# Finding the square that refutes an approximate density matrix: 7 electrons in 5 orbitals of SF at 2.55 Å

SF, with its nuclei 2.55 Å apart along z. We keep 7 electrons in 5 localized ROHF/cc-pVTZ orbitals of the doublet, and freeze the other 18. Filled in the mean field: 1 = σ(S–F), 2 = px(F), 3 = px(S). Half filled: 4 = py(S). Empty: 5 = σ*(S–F).

H = Σ h_pq E_pq + ½ Σ (pq|rs) (E_pq E_rs − δ_qr E_ps), where E_pq = a†_p↑ a_q↑ + a†_p↓ a_q↓. It is defined by these rounded integrals, in units of 10 millihartree, with h_pq = h_qp and (pq|rs) = (qp|rs) = (rs|pq). Any others are zero.
h11 = −312, h22 = −328, h33 = −231, h44 = −232, h55 = −262, h15 = 39
(11|11) = 60, (11|22) = 64, (11|33) = 26, (11|44) = 26, (11|55) = 42, (22|22) = 89, (22|33) = 20, (22|44) = 20, (22|55) = 38, (33|33) = 49, (33|44) = 44, (33|55) = 38, (44|44) = 50, (44|55) = 38, (55|55) = 43
(12|12) = 3, (13|13) = 1, (14|14) = 1, (15|15) = 17, (25|25) = 1, (34|34) = 3, (35|35) = 2, (45|45) = 2
(11|15) = −17, (22|15) = −25, (33|15) = 9, (44|15) = 9
(12|25) = −2, (13|35) = 1, (14|45) = 1

Proved bounds are rounded outwards. Means, estimates and other approximate numbers below are rounded one at a time, so a list of them can miss its exact total in the last digit, and one that shows as zero may just be small.

Several common approximations to the lowest energy E of 7 electrons aren't the energy of any state, so they can fall below E. When one does, its one- and two-electron density matrices must give a negative mean to some operator that is really nonnegative. The aim is to find a simple one, a square |A|² = A†A, since the same squares are what a rigorous lower bound would need.

## A trial state

H is small enough to diagonalize numerically, so we use the ground state and its energy to choose a short trial state, allowing up to six configurations and 20 determinants in all. For an upper bound, mix these configurations, where |222↑0⟩ means a†_1↑ a†_1↓ a†_2↑ a†_2↓ a†_3↑ a†_3↓ a†_4↑ acting on the vacuum, and so on:
φ1 = |222↑0⟩
φ2 = |022↑2⟩
φ3 = |↑22↑↓⟩ + |↑22↓↑⟩ − 2|↓22↑↑⟩
φ4 = |220↑2⟩
The determinant |222↑0⟩ has the energy −2·312 − 2·328 − 2·231 − 232 + 60 + 89 + 49 + 4·64 + 4·26 + 2·26 + 4·20 + 2·20 + 2·44 − 2·3 − 2·1 − 1 − 3 = −1168. By the Slater–Condon rules, the lower triangle of ⟨φi|H + 1168|φj⟩ is
φ1: 0
φ2: 17, 52
φ3: 3, −51, 150
φ4: 2, 1, 3, 23
Take ψ = 50 φ1 − 19 φ2 − 6 φ3 − 2 φ4. Then ⟨ψ|H + 1168|ψ⟩ = −21716 and ⟨ψ|ψ⟩ = 3081, so E ≤ −1168 − 21716/3081 ≤ −1175.04.

## Three approximations

For each excited configuration φk, let v be its matrix element with φ1, d its diagonal element in the matrix above, and s = ⟨φk|φk⟩. Second-order (Epstein–Nesbet) perturbation theory gives it the amplitude −v/d and lowers the energy by v²/d. Treating the excitations as independent solves each 2 × 2 problem with φ1 exactly, which lowers the energy by √((d/2s)² + v²/s) − d/2s. The coupled electron pair approximation CEPA(0) keeps the couplings between the excitations, and solves Σ_l K_kl t_l = −v_k, with K the excited configurations' block of the matrix above. Each excitation then lowers the energy by −v t. We confine all three methods to these configurations, which we picked from the single and double excitations of φ1 in the ground state.

| configuration | v | d | s | second order | independent | CEPA(0) t | −v t |
| --- | --- | --- | --- | --- | --- | --- | --- |
| φ2 | 17 | 52 | 1 | 5.558 | 5.064 | −0.51764 | 8.800 |
| φ3 | 3 | 150 | 6 | 0.060 | 0.060 | −0.1952 | 0.586 |
| φ4 | 2 | 23 | 1 | 0.174 | 0.173 | −0.039 | 0.078 |

The energies are about −1173.79 from second-order perturbation theory, −1173.30 from independent excitations and −1177.46 from CEPA(0). Diagonalizing gives E ≈ −1175.08 (computed, not proved), so one of them is too low. Consider CEPA(0).

## Its density matrices

The linear equations make ⟨u|H − E₁|u⟩ stationary, for u = φ1 + Σ t φ and E₁ the energy of φ1, and its value is then Σ v t. So the method's energy is Σ w ⟨u|H|u⟩ for these unnormalized vectors u and weights w, with the amplitudes rounded:
u1 = φ1 − 0.518 φ2 − 0.195 φ3 − 0.039 φ4, with w = 1
u2 = φ1, with w = −0.497995
The last weight makes Σ w ⟨u|u⟩ = 1. With these rounded amplitudes, taking the means of all one- and two-electron operators by the same rule gives the energy −1177.46 and the occupations (1.235, 2.000, 1.997, 1.000, 0.768), after rounding. Only φ1 has a negative weight. So a square can be negative only if it is smaller on u1 than on φ1, for their lengths.

## The search

Let P_pp = a_p↓ a_p↑ and P_pq = a_q↓ a_p↑ + a_p↓ a_q↑ remove singlet pairs, let R_pq = (√2 a_q↑ a_p↑, a_q↓ a_p↑ + a_q↑ a_p↓, √2 a_q↓ a_p↓) remove a triplet pair, and let S_pq = ½ a_p† σ a_q, with σ the Pauli matrices. Write P12 for P_pq with p = 1 and q = 2, and so on, and sum a vector's square over its components. Squares of the P and R make up the D condition, those of their adjoints the Q condition, and those of the E and S the G condition. In each of the six types P, R, P†, R†, E and S, start from an operator A that annihilates φ1, and an operator B that takes φ1, or another configuration, to the same place as A takes an excited configuration. The mean of |A + cB|² is least at c = −⟨A†B⟩/⟨B†B⟩, where it is ⟨A†A⟩ − ⟨A†B⟩²/⟨B†B⟩. To find such pairs, compute these means for every A that annihilates φ1 and every B of its type that doesn't, apart from the E_pp and S_pp.

Of the 27 pairs with |⟨A†B⟩| > 0.02 and ⟨B†B⟩ > 0.1, the table has the eight with the largest ⟨A†B⟩²/⟨B†B⟩, taking at most two of each type.

| A | B | ⟨A†A⟩ | ⟨A†B⟩ | ⟨B†B⟩ | least mean |
| --- | --- | --- | --- | --- | --- |
| P15 | P11 | 0.3453 | 0.5850 | 0.5035 | −0.3344 |
| P55 | P11 | 0.26985 | −0.51800 | 0.50353 | −0.2630 |
| R45 | R14 | 1.26584 | −0.86697 | 1.62465 | 0.8032 |
| P14† | P45† | 0.6105 | −0.5850 | 0.5020 | −0.0712 |
| P15† | P55† | 0.3422 | −0.5850 | 0.5020 | −0.3395 |
| E14 | E54 | 0.6105 | −0.5850 | 0.5020 | −0.0712 |
| E15 | E51 | 0.8789 | −1.0360 | 1.3462 | 0.0816 |
| S15 | S51 | 0.4310 | 0.7770 | 0.7815 | −0.3415 |

An operator can take part in several excitations, and then it needs a partner for each. So in each type, take up to ten operators from the leading pairs, and try every set of two to four of them that has an A and a B and is connected by means above 0.02 in size. The best set is the one whose matrix of means ⟨X†Y⟩ has the lowest eigenvalue, after a penalty for each extra operator. Of the 35 sets tried, here is the best in each type, unless it has only two operators, with the lower triangle of its matrix of means.

For removing a singlet pair:
P55: 0.2698
P15: −0.3030, 0.3453
P11: −0.5180, 0.5850, 0.5035
Before rounding, its lowest eigenvalue is about −0.2251.

For adding a singlet pair:
P11†: 0.2683
P15†: 0.3030, 0.3422
P55†: −0.5180, −0.5850, 0.5020
Before rounding, its lowest eigenvalue is about −0.2270.

## A negative square

Among the best sets of each type, the most negative eigenvalue is about −0.2270, and comes from adding a singlet pair. Rounding its eigenvector gives the square
|0.62 P11† + 0.7 P15† + P55†|²
Its matrix elements ⟨u|·|u⟩ in u1 and u2 are about 0.072544 and 1.000000. With their weights these add up to about −0.42545, and exact arithmetic confirms that the sum is negative. In ψ, which is a real state, the same square has the mean 0.21304.

## Result

So it is proved that no state, pure or mixed, has these density matrices: they break the Q condition. The lowest eigenvalues of the whole D, Q and G matrices, in these operators, are about −0.2252, −0.2272 and −0.4342. Imposing all three conditions and minimizing gives a lower bound of about −1175.71 (computed, not proved), which rules out the approximate energy too, by 1.75.

# The same method for 7 electrons in 5 orbitals of the chloromethyl radical

The chloromethyl radical (CH₂Cl, SMILES [CH2]Cl). It lies in the yz plane. Bond lengths in Å: C–Cl 1.68. We keep 7 electrons in 5 localized ROHF/cc-pVDZ orbitals of the doublet, and freeze the other 18. Filled in the mean field: 1 = σ(C–Cl), 2 = px(Cl), 3 = py(Cl). Half filled: 4 = px(C). Empty: 5 = σ*(C–Cl).

H = Σ h_pq E_pq + ½ Σ (pq|rs) (E_pq E_rs − δ_qr E_ps), where E_pq = a†_p↑ a_q↑ + a†_p↓ a_q↓. It is defined by these rounded integrals, in units of 10 millihartree, with h_pq = h_qp and (pq|rs) = (qp|rs) = (rs|pq). Any others are zero.
h11 = −367, h22 = −305, h33 = −303, h44 = −237, h55 = −265, h15 = 18, h24 = 6
(11|11) = 67, (11|22) = 45, (11|33) = 45, (11|44) = 43, (11|55) = 57, (22|22) = 50, (22|33) = 46, (22|44) = 31, (22|55) = 41, (33|33) = 53, (33|44) = 29, (33|55) = 40, (44|44) = 52, (44|55) = 45, (55|55) = 55
(12|12) = 4, (13|13) = 3, (14|14) = 2, (15|15) = 13, (23|23) = 3, (24|24) = 4, (25|25) = 2, (35|35) = 2, (45|45) = 3
(11|15) = 1, (11|24) = 2, (22|15) = −7, (22|24) = −5, (33|15) = −9, (33|24) = −5, (44|15) = 10, (44|24) = 7, (55|15) = 5, (55|24) = 2
(12|14) = 1, (12|25) = −2, (12|45) = 2, (13|35) = −2, (14|25) = 1, (14|45) = 2, (15|24) = 5, (23|34) = −1

Several common approximations to the lowest energy E of 7 electrons aren't the energy of any state, so they can fall below E.

## A trial state

H is small enough to diagonalize numerically, so we use the ground state and its energy to choose a short trial state, allowing up to six configurations and 20 determinants in all. For an upper bound, mix these configurations, where |222↑0⟩ means a†_1↑ a†_1↓ a†_2↑ a†_2↓ a†_3↑ a†_3↓ a†_4↑ acting on the vacuum, and so on:
φ1 = |222↑0⟩
φ2 = |022↑2⟩
φ3 = |↑↑22↓⟩ + |↑↓22↑⟩ − 2|↓↑22↑⟩
φ4 = |↑22↑↓⟩ − 2|↑22↓↑⟩ + |↓22↑↑⟩
φ5 = |2↑220⟩
φ6 = |220↑2⟩
The determinant |222↑0⟩ has the energy −2·367 − 2·305 − 2·303 − 237 + 67 + 50 + 53 + 4·45 + 4·45 + 2·43 + 4·46 + 2·31 + 2·29 − 2·4 − 2·3 − 2 − 2·3 − 4 = −1293. By the Slater–Condon rules, the lower triangle of ⟨φi|H + 1293|φj⟩ is
φ1: 0
φ2: 13, 165
φ3: 15, 9, 777
φ4: −6, 6, 0, 423
φ5: −2, 0, −48, −6, 37
φ6: 2, 3, 0, 0, 0, 117
Take ψ = 200 φ1 − 16 φ2 − 3 φ3 + 3 φ4 + 7 φ5 − 3 φ6. Then ⟨ψ|H + 1293|ψ⟩ = −58154 and ⟨ψ|ψ⟩ = 40422, so E ≤ −1293 − 58154/40422 ≤ −1294.43.

## Three approximations

| configuration | v | d | s | second order | independent | CEPA(0) t | −v t |
| --- | --- | --- | --- | --- | --- | --- | --- |
| φ2 | 13 | 165 | 1 | 1.024 | 1.018 | −0.0782 | 1.017 |
| φ3 | 15 | 777 | 6 | 0.290 | 0.289 | −0.0162 | 0.243 |
| φ4 | −6 | 423 | 6 | 0.085 | 0.085 | 0.0158 | 0.095 |
| φ5 | −2 | 37 | 1 | 0.108 | 0.108 | 0.0356 | 0.071 |
| φ6 | 2 | 117 | 1 | 0.034 | 0.034 | −0.015 | 0.030 |

The energies are about −1294.54 from second-order perturbation theory, −1294.53 from independent excitations and −1294.46 from CEPA(0). Diagonalizing gives E ≈ −1294.50 (computed, not proved), so two of them are too low. Consider independent excitations.

## Its density matrices

For u = φ1 + t φk, and E₁ the energy of φ1, ⟨u|H − E₁|u⟩ is 2tv + t²d. Dividing by ⟨u|u⟩ and minimizing solves the 2 × 2 problem. So the method's energy is Σ w ⟨u|H|u⟩ for these unnormalized vectors u and weights w, with the amplitudes rounded:
u1 = φ1 − 0.078 φ2, with w = 1/1.006084
u2 = φ1 − 0.019 φ3, with w = 1/1.002166
u3 = φ1 + 0.014 φ4, with w = 1/1.001176
u4 = φ1 + 0.054 φ5, with w = 1/1.002916
u5 = φ1 − 0.017 φ6, with w = 1/1.000289
u6 = φ1, with w = −4
With these rounded amplitudes, taking the means of all one- and two-electron operators by the same rule gives the energy −1294.53 and the occupations (1.985, 1.995, 1.999, 1.005, 0.016), after rounding. Only φ1 has a negative weight. So a square can be negative only if it is smaller on the other vectors, taken together, than on φ1, for their lengths.

## The search

Of the 27 pairs with |⟨A†B⟩| > 0.02 and ⟨B†B⟩ > 0.1, the table has the eight with the largest ⟨A†B⟩²/⟨B†B⟩, taking at most two of each type.

| A | B | ⟨A†A⟩ | ⟨A†B⟩ | ⟨B†B⟩ | least mean |
| --- | --- | --- | --- | --- | --- |
| P44 | P24 | 0.0051 | −0.0538 | 1.0000 | 0.0022 |
| P55 | P11 | 0.00634 | −0.07753 | 0.99062 | 0.0003 |
| P11† | P55† | 0.00605 | −0.07753 | 0.99033 | 0.0000 |
| P12† | P45† | 0.00324 | −0.05688 | 0.98918 | 0.0000 |
| R25† | R45† | 0.0130 | 0.1615 | 2.9628 | 0.0042 |
| E15 | E42 | 0.01534 | −0.05688 | 0.99493 | 0.0121 |
| E15 | E51 | 0.0153 | −0.1551 | 1.9839 | 0.0032 |
| S15 | S51 | 0.0099 | 0.1163 | 1.4863 | 0.0008 |

Of the 37 sets tried, here is the best in each type, unless it has only two operators, with the lower triangle of its matrix of means.

For adding a singlet pair:
P12†: 0.0032
P14†: 0.0000, 0.0078
P25†: 0.0000, 0.0000, 0.0029
P45†: −0.0569, −0.0420, 0.0538, 0.9892
Before rounding, its lowest eigenvalue is about −0.0042.

For adding a triplet pair:
R12†: 0.0011
R25†: 0.0000, 0.0130
R45†: 0.0569, 0.1615, 2.9628
Before rounding, its lowest eigenvalue is about −0.0016.

For moving an electron:
E15: 0.0153
E42: −0.0569, 0.9949
E51: −0.1551, 0.0000, 1.9839
Before rounding, its lowest eigenvalue is about 0.0000.

For moving an electron with a spin matrix:
S21: 0.0025
S25: 0.0000, 0.0011
S41: 0.0404, 0.0284, 0.7409
Before rounding, its lowest eigenvalue is about −0.0014.

## A negative square

Among the best sets of each type, the most negative eigenvalue is about −0.0042, and comes from adding a singlet pair. Rounding its eigenvector gives the square
|P12† + 0.46 P14† − 0.99 P25† + 0.13 P45†|²
Its matrix elements ⟨u|·|u⟩ in u1, u2, u3, u4, u5 and u6 are about 0.01819, 0.00533, 0.01228, 0.00586, 0.01690 and 0.01690. With their weights these add up to about −0.00920, and exact arithmetic confirms that the sum is negative. In ψ, which is a real state, the same square has the mean 0.00182.

## Result

So it is proved that no state, pure or mixed, has these density matrices: they break the Q condition. The lowest eigenvalues of the whole D, Q and G matrices, in these operators, are about 0.0000, −0.0042 and −0.0054. Imposing all three conditions and minimizing gives a lower bound of about −1294.65 (computed, not proved), which is 0.12 below the approximate energy. So these squares rule out the method's density matrices, but this bound doesn't rule out its energy.

# The same method for one C=N bond and one N–H σ bond of the methaniminium ion

The methaniminium ion (CH₄N⁺, SMILES C=[NH2+]). Bond lengths in Å: C–N 1.26; N–H5 1.02. We keep 6 electrons in 6 localized RHF/6-31G* orbitals, and freeze the other 10. Filled in the mean field: 1 = σ(C–N), 2 = σ(N–H5), 3 = π(C–N). Empty: 4 = π*(C–N), 5 = σ*(N–H5), 6 = σ*(C–N). Only the repulsion integrals that round to at least 20 millihartree in size are kept, and the mean field of the others is included in h.

H = Σ h_pq E_pq + ½ Σ (pq|rs) (E_pq E_rs − δ_qr E_ps), where E_pq = a†_p↑ a_q↑ + a†_p↓ a_q↓. It is defined by these rounded integrals, in millihartree, with h_pq = h_qp and (pq|rs) = (qp|rs) = (rs|pq). Any others are zero.
h11 = −4314, h22 = −3839, h33 = −3415, h44 = −2779, h55 = −2673, h66 = −2747, h12 = −173, h15 = −57, h16 = 424, h25 = −549, h26 = 58, h34 = 409, h56 = 73
(11|11) = 851, (11|22) = 497, (11|33) = 595, (11|44) = 546, (11|55) = 449, (11|66) = 736, (22|22) = 784, (22|33) = 498, (22|44) = 397, (22|55) = 681, (22|66) = 477, (33|33) = 552, (33|44) = 485, (33|55) = 441, (33|66) = 552, (44|44) = 543, (44|55) = 356, (44|66) = 551, (55|55) = 671, (55|66) = 431, (66|66) = 702
(12|12) = 22, (13|13) = 75, (14|14) = 24, (16|16) = 159, (23|23) = 33, (25|25) = 167, (26|26) = 23, (34|34) = 132, (36|36) = 31, (46|46) = 42
(11|16) = −58, (11|25) = 129, (11|26) = −29, (11|34) = −38, (22|12) = 35, (22|15) = 28, (22|16) = −113, (22|25) = 64, (22|34) = −138, (33|16) = −70, (33|25) = 113, (33|34) = −82, (44|16) = 23, (44|25) = 83, (44|34) = 31, (55|12) = 22, (55|15) = 21, (55|16) = −102, (55|34) = −115, (66|16) = −29, (66|25) = 124, (66|26) = −21
(13|23) = 21, (13|46) = 48, (14|36) = 26, (16|25) = −53, (16|34) = 111, (23|24) = −24, (25|34) = −50

Several common approximations to the lowest energy E of 6 electrons aren't the energy of any state, so they can fall below E.

## A trial state

H is small enough to diagonalize numerically, so we use the ground state and its energy to choose a short trial state, allowing up to six configurations and 20 determinants in all. For an upper bound, mix these configurations, where |↑2↓↑0↓⟩ means a†_1↑ a†_2↑ a†_2↓ a†_3↓ a†_4↑ a†_6↓ acting on the vacuum, and so on:
φ1 = |222000⟩
φ2 = |220200⟩
φ3 = |↑2↑↓0↓⟩ − 2|↑2↓↑0↓⟩ + |↑2↓↓0↑⟩ + |↓2↑↑0↓⟩ − 2|↓2↑↓0↑⟩ + |↓2↓↑0↑⟩
φ4 = |202020⟩
φ5 = |022002⟩
φ6 = |2↑↑↓↓0⟩ − |2↑↓↑↓0⟩ − |2↓↑↓↑0⟩ + |2↓↓↑↑0⟩
The determinant |222000⟩ has the energy −2·4314 − 2·3839 − 2·3415 + 851 + 784 + 552 + 4·497 + 4·595 + 4·498 − 2·22 − 2·75 − 2·33 = −14849. By the Slater–Condon rules, the lower triangle of ⟨φi|H + 14849|φj⟩ is
φ1: 0
φ2: 132, 831
φ3: 666, 378, 23688
φ4: 167, 0, 0, 1909
φ5: 159, 0, 378, 0, 2819
φ6: −200, −200, −636, −200, 0, 6238
Take ψ = 200 φ1 − 27 φ2 − 5 φ3 − 17 φ4 − 10 φ5 + 4 φ6. Then ⟨ψ|H + 14849|ψ⟩ = −2482092 and ⟨ψ|ψ⟩ = 41482, so E ≤ −14849 − 2482092/41482 ≤ −14908.8.

## Three approximations

| configuration | v | d | s | second order | independent | CEPA(0) t | −v t |
| --- | --- | --- | --- | --- | --- | --- | --- |
| φ2 | 132 | 831 | 1 | 20.97 | 20.46 | −0.142385 | 18.79 |
| φ3 | 666 | 23688 | 12 | 18.72 | 18.55 | −0.0244 | 16.25 |
| φ4 | 167 | 1909 | 1 | 14.61 | 14.50 | −0.08515 | 14.22 |
| φ5 | 159 | 2819 | 1 | 8.97 | 8.94 | −0.05313 | 8.45 |
| φ6 | −200 | 6238 | 4 | 6.41 | 6.39 | 0.0223 | 4.46 |

The energies are about −14918.7 from second-order perturbation theory, −14917.8 from independent excitations and −14911.2 from CEPA(0). Diagonalizing gives E ≈ −14917.0 (computed, not proved), so two of them are too low. Consider independent excitations.

## Its density matrices

For u = φ1 + t φk, and E₁ the energy of φ1, ⟨u|H − E₁|u⟩ is 2tv + t²d. Dividing by ⟨u|u⟩ and minimizing solves the 2 × 2 problem. So the method's energy is Σ w ⟨u|H|u⟩ for these unnormalized vectors u and weights w, with the amplitudes rounded:
u1 = φ1 − 0.155 φ2, with w = 1/1.024025
u2 = φ1 − 0.028 φ3, with w = 1/1.009408
u3 = φ1 − 0.087 φ4, with w = 1/1.007569
u4 = φ1 − 0.056 φ5, with w = 1/1.003136
u5 = φ1 + 0.032 φ6, with w = 1/1.004096
u6 = φ1, with w = −4
With these rounded amplitudes, taking the means of all one- and two-electron operators by the same rule gives the energy −14917.8 and the occupations (1.984, 1.981, 1.940, 0.060, 0.019, 0.016), after rounding. Only φ1 has a negative weight. So a square can be negative only if it is smaller on the other vectors, taken together, than on φ1, for their lengths.

## The search

Of the 32 pairs with |⟨A†B⟩| > 0.02 and ⟨B†B⟩ > 0.1, the table has the eight with the largest ⟨A†B⟩²/⟨B†B⟩, taking at most two of each type.

| A | B | ⟨A†A⟩ | ⟨A†B⟩ | ⟨B†B⟩ | least mean |
| --- | --- | --- | --- | --- | --- |
| P44 | P33 | 0.0235 | −0.1514 | 0.9631 | −0.0003 |
| P46 | P13 | 0.0140 | −0.1664 | 1.9381 | −0.0003 |
| P13† | P46† | 0.0140 | −0.1664 | 1.9381 | −0.0003 |
| P33† | P44† | 0.0235 | −0.1514 | 0.9631 | −0.0003 |
| E25 | E52 | 0.0232 | −0.1727 | 1.9850 | 0.0082 |
| E34 | E43 | 0.06906 | −0.30273 | 1.94842 | 0.0220 |
| S25 | S52 | 0.0113 | 0.1295 | 1.4826 | 0.0000 |
| S34 | S43 | 0.03636 | 0.22705 | 1.44587 | 0.0007 |

Of the 55 sets tried, here is the best in each type, unless it has only two operators, with the lower triangle of its matrix of means.

For moving an electron:
E16: 0.0202
E34: 0.0000, 0.0691
E43: −0.1664, −0.3027, 1.9484
E61: −0.1116, −0.1664, 0.0000, 1.9891
Before rounding, its lowest eigenvalue is about −0.0304.

For moving an electron with a spin matrix:
S16: 0.0059
S34: 0.0000, 0.0364
S43: 0.0416, 0.2270, 1.4459
S61: 0.0837, 0.0416, 0.0000, 1.4825
Before rounding, its lowest eigenvalue is about −0.0090.

## A negative square

Among the best sets of each type, the most negative eigenvalue is about −0.0304, and comes from moving an electron. Rounding its eigenvector gives the square
|E16 + 0.88 E34 + 0.22 E43 + 0.13 E61|²
Its matrix elements ⟨u|·|u⟩ in u1, u2, u3, u4, u5 and u6 are about 0.04859, 0.04420, 0.13159, 0.10806, 0.13748 and 0.13060. With their weights these add up to about −0.05592, and exact arithmetic confirms that the sum is negative. In ψ, which is a real state, the same square has the mean 0.00827.

## Result

So it is proved that no state, pure or mixed, has these density matrices: they break the G condition. The lowest eigenvalues of the whole D, Q and G matrices, in these operators, are about −0.0003, −0.0003 and −0.0503. Imposing all three conditions and minimizing gives a lower bound of about −14919.8 (computed, not proved), which is 2.0 below the approximate energy. So these squares rule out the method's density matrices, but this bound doesn't rule out its energy.

# The same method for one C=N bond and one N–H σ bond of the methaniminium ion with its N–H6 bond stretched to 1.85 Å

The methaniminium ion (CH₄N⁺, SMILES C=[NH2+]), with its N–H6 bond stretched from 1.02 to 1.85 Å. Bond lengths in Å: C–N 1.26; N–H5 1.03. We keep 6 electrons in 6 localized RHF/6-31G* orbitals, and freeze the other 10. Filled in the mean field: 1 = σ(C–N), 2 = σ(N–H5), 3 = π(C–N). Empty: 4 = π*(C–N), 5 = σ*(N–H5), 6 = σ*(C–N). Only the repulsion integrals that round to at least 20 millihartree in size are kept, and the mean field of the others is included in h.

H = Σ h_pq E_pq + ½ Σ (pq|rs) (E_pq E_rs − δ_qr E_ps), where E_pq = a†_p↑ a_q↑ + a†_p↓ a_q↓. It is defined by these rounded integrals, in millihartree, with h_pq = h_qp and (pq|rs) = (qp|rs) = (rs|pq). Any others are zero.
h11 = −4253, h22 = −3686, h33 = −3333, h44 = −2764, h55 = −2597, h66 = −2697, h12 = −169, h15 = −52, h16 = 401, h25 = −528, h26 = 46, h34 = 403, h56 = 82
(11|11) = 847, (11|22) = 494, (11|33) = 592, (11|44) = 547, (11|55) = 445, (11|66) = 734, (22|22) = 743, (22|33) = 482, (22|44) = 401, (22|55) = 665, (22|66) = 470, (33|33) = 543, (33|44) = 492, (33|55) = 434, (33|66) = 552, (44|44) = 540, (44|55) = 364, (44|66) = 553, (55|55) = 670, (55|66) = 428, (66|66) = 700
(12|12) = 24, (13|13) = 75, (14|14) = 24, (16|16) = 159, (23|23) = 28, (25|25) = 164, (26|26) = 21, (34|34) = 139, (36|36) = 31, (46|46) = 43
(11|16) = −57, (11|25) = 129, (11|26) = −23, (11|34) = −40, (22|12) = 31, (22|15) = 26, (22|16) = −109, (22|25) = 54, (22|34) = −135, (33|16) = −63, (33|25) = 108, (33|34) = −76, (44|25) = 86, (44|34) = 22, (55|15) = 21, (55|16) = −100, (55|34) = −119, (66|16) = −29, (66|25) = 122
(13|46) = 49, (14|36) = 27, (16|25) = −52, (16|34) = 113, (23|24) = −21, (25|34) = −50

Several common approximations to the lowest energy E of 6 electrons aren't the energy of any state, so they can fall below E.

## A trial state

H is small enough to diagonalize numerically, so we use the ground state and its energy to choose a short trial state, allowing up to six configurations and 20 determinants in all. For an upper bound, mix these configurations, where |↑2↓↑0↓⟩ means a†_1↑ a†_2↑ a†_2↓ a†_3↓ a†_4↑ a†_6↓ acting on the vacuum, and so on:
φ1 = |222000⟩
φ2 = |220200⟩
φ3 = |↑2↑↓0↓⟩ − 2|↑2↓↑0↓⟩ + |↑2↓↓0↑⟩ + |↓2↑↑0↓⟩ − 2|↓2↑↓0↑⟩ + |↓2↓↑0↑⟩
φ4 = |202020⟩
φ5 = |022002⟩
φ6 = |2↑↑↓↓0⟩ − |2↑↓↑↓0⟩ − |2↓↑↓↑0⟩ + |2↓↓↑↑0⟩
The determinant |222000⟩ has the energy −2·4253 − 2·3686 − 2·3333 + 847 + 743 + 543 + 4·494 + 4·592 + 4·482 − 2·24 − 2·75 − 2·28 = −14393. By the Slater–Condon rules, the lower triangle of ⟨φi|H + 14393|φj⟩ is
φ1: 0
φ2: 139, 789
φ3: 678, 384, 23532
φ4: 164, 0, 0, 1821
φ5: 159, 0, 384, 0, 2803
φ6: −200, −200, −624, −200, 0, 6056
Take ψ = 200 φ1 − 29 φ2 − 5 φ3 − 17 φ4 − 10 φ5 + 4 φ6. Then ⟨ψ|H + 14393|ψ⟩ = −2635966 and ⟨ψ|ψ⟩ = 41594, so E ≤ −14393 − 2635966/41594 ≤ −14456.3.

## Three approximations

| configuration | v | d | s | second order | independent | CEPA(0) t | −v t |
| --- | --- | --- | --- | --- | --- | --- | --- |
| φ2 | 139 | 789 | 1 | 24.49 | 23.77 | −0.1585 | 22.03 |
| φ3 | 678 | 23532 | 12 | 19.53 | 19.34 | −0.02476 | 16.79 |
| φ4 | 164 | 1821 | 1 | 14.77 | 14.65 | −0.0876 | 14.37 |
| φ5 | 159 | 2803 | 1 | 9.02 | 8.99 | −0.05333 | 8.48 |
| φ6 | −200 | 6056 | 4 | 6.61 | 6.58 | 0.02235 | 4.47 |

The energies are about −14467.4 from second-order perturbation theory, −14466.3 from independent excitations and −14459.1 from CEPA(0). Diagonalizing gives E ≈ −14463.7 (computed, not proved), so two of them are too low. Consider independent excitations.

## Its density matrices

For u = φ1 + t φk, and E₁ the energy of φ1, ⟨u|H − E₁|u⟩ is 2tv + t²d. Dividing by ⟨u|u⟩ and minimizing solves the 2 × 2 problem. So the method's energy is Σ w ⟨u|H|u⟩ for these unnormalized vectors u and weights w, with the amplitudes rounded:
u1 = φ1 − 0.171 φ2, with w = 1/1.029241
u2 = φ1 − 0.029 φ3, with w = 1/1.010092
u3 = φ1 − 0.089 φ4, with w = 1/1.007921
u4 = φ1 − 0.057 φ5, with w = 1/1.003249
u5 = φ1 + 0.033 φ6, with w = 1/1.004356
u6 = φ1, with w = −4
With these rounded amplitudes, taking the means of all one- and two-electron operators by the same rule gives the energy −14466.3 and the occupations (1.984, 1.980, 1.929, 0.071, 0.020, 0.016), after rounding. Only φ1 has a negative weight. So a square can be negative only if it is smaller on the other vectors, taken together, than on φ1, for their lengths.

## The search

Of the 32 pairs with |⟨A†B⟩| > 0.02 and ⟨B†B⟩ > 0.1, the table has the eight with the largest ⟨A†B⟩²/⟨B†B⟩, taking at most two of each type.

| A | B | ⟨A†A⟩ | ⟨A†B⟩ | ⟨B†B⟩ | least mean |
| --- | --- | --- | --- | --- | --- |
| P44 | P33 | 0.0284 | −0.1661 | 0.9573 | −0.0004 |
| P46 | P13 | 0.0150 | −0.1723 | 1.9274 | −0.0004 |
| P13† | P46† | 0.0150 | −0.1723 | 1.9274 | −0.0004 |
| P33† | P44† | 0.0284 | −0.1661 | 0.9573 | −0.0004 |
| E25 | E52 | 0.0244 | −0.1766 | 1.9843 | 0.0087 |
| E34 | E43 | 0.0805 | −0.3323 | 1.9382 | 0.0235 |
| S25 | S52 | 0.011788 | 0.132451 | 1.481706 | −0.0001 |
| S34 | S43 | 0.04386 | 0.24921 | 1.43714 | 0.0006 |

Of the 55 sets tried, here is the best in each type, unless it has only two operators, with the lower triangle of its matrix of means.

For moving an electron:
E16: 0.0215
E34: 0.0000, 0.0805
E43: −0.1723, −0.3323, 1.9382
E61: −0.1136, −0.1723, 0.0000, 1.9885
Before rounding, its lowest eigenvalue is about −0.0341.

For moving an electron with a spin matrix:
S16: 0.0061
S34: 0.0000, 0.0439
S43: 0.0431, 0.2492, 1.4371
S61: 0.0852, 0.0431, 0.0000, 1.4814
Before rounding, its lowest eigenvalue is about −0.0100.

## A negative square

Among the best sets of each type, the most negative eigenvalue is about −0.0341, and comes from moving an electron. Rounding its eigenvector gives the square
|E16 + 0.88 E34 + 0.24 E43 + 0.13 E61|²
Its matrix elements ⟨u|·|u⟩ in u1, u2, u3, u4, u5 and u6 are about 0.050816, 0.053657, 0.150180, 0.126232, 0.156396 and 0.149000. With their weights these add up to about −0.06297, and exact arithmetic confirms that the sum is negative. In ψ, which is a real state, the same square has the mean 0.01024.

## Result

So it is proved that no state, pure or mixed, has these density matrices: they break the G condition. The lowest eigenvalues of the whole D, Q and G matrices, in these operators, are about −0.0004, −0.0004 and −0.0556. Imposing all three conditions and minimizing gives a lower bound of about −14466.6 (computed, not proved), which is 0.3 below the approximate energy. So these squares rule out the method's density matrices, but this bound doesn't rule out its energy.